A one-dimensional complex A₂B with contact forces

The real line holds two bosons A of mass 2 and charge −1 and one particle B of mass 5 and charge 2. H = Σpᵢ²/2mᵢ + Σgᵢⱼδ(xᵢ − xⱼ) over three pairs (ħ = 1), with the charges' products g(AA) = 1 and g(AB) = −2. Is A₂B stable, and where is the bottom E of its spectrum?

Decimal bounds, including those on the margin of stability, are rounded outwards (lower ones down, upper ones up). Percentages come from the printed bounds.

A pair of reduced mass μ has the cusp exp(−κ|x|), with κ = −μg: κ(AA) = −1 × 1 = −1 and κ(AB) = 2 × 10/7 = 20/7. So AB is bound at −½ × 20/7 × 2 = −20/7.

Hall–Post: the internal kinetic energy is the sum of the pairs' relative ones with weights (mᵢ + mⱼ)/9, and each weight divides that pair's energy. Dropping the AA repulsion leaves E ≥ −2 × (20/7)/(7/9) = −360/49 ≥ −7.3470.

Barta: E is at least the least Hψ/ψ of any positive ψ. The product ψ of the three cusps cancels every δ, and decays in each gap at the rate a = Σκ of the pairs spanning it. With vᵢ = −∂ᵢ ln ψ/mᵢ, the two orderings up to reflection have
ordering | a | v | Hψ/ψ = −Σ½mv² | probability
AAB | 13/7, 40/7 | −13/14, −27/14, 8/7 | −169/196 − 729/196 − 160/49 = −769/98 | 13/33
ABA | 13/7, 13/7 | −13/14, 0, 13/14 | −169/196 − 169/196 = −169/98 | 20/33
The least value, in AAB, proves E ≥ −769/98 ≥ −7.8470. The probabilities go as 1/Πa, halved for ABA with no separate mirror image, and averaging gives E ≤ −91/22 ≤ −4.1363.

The v need not be a gradient. Squaring ∂ᵢ + mᵢvᵢ proves E ≥ −max Σ½mv² whenever the separation speeds of two neighbours, before and after their exchange, add up to at least −2g: −2 for AA and 4 for AB. The optimum rounds to this, with v reversed and negated in mirror images.
ordering | v | Σ½mv²
AAB | −0.59, −1.59, 0.87 | 4.76845
ABA | −1.54, 0, 1.54 | 4.7432
In AAB, for instance, AA has 2 × (−1) = −2 and AB has 2.46 + 1.54 = 4 with ABA. Hence E ≥ −4.76845.

For an upper bound, let the rate in a gap depend freely on the two groups that it separates: a = 2.4 for A–AB and 5.2 for B–A₂.
ordering | probability | v | Σ½mv² | contacts Σga
AAB | 0.4800 | −1.2, −1.4, 1.04 | 6.104 | 2.4 − 10.4 = −8
ABA | 0.5200 | −1.2, 0, 1.2 | 2.880 | −4.8 − 4.8 = −9.6
The unrounded entries give E ≤ −4.4044, and sums of 3, 8 and 24 such functions, with identical particles told apart and then symmetrized, give −4.4920, −4.5130 and −4.5158 (0.75 s).

Against E ≤ −4.5158, relative gaps are 63% for Hall–Post, 74% for Barta and 5.4% for the unrounded v, whose bound is −4.7580 (7 ms). Dropping the AA repulsion lowers that to −5.836. Uncertified, the optimum's multipliers (and the trial state) give probability 0.586 (0.512) to AAB and 0.414 (0.488) to ABA, while ⟨δ⟩ is 0.69 (1.01) for AA and 2.55 (2.51) for AB.

Thresholds are −20/7 for A + AB and 0 for B + A₂. So A₂B is stable, by at least 1.6586 and at most 1.9009, against A + AB.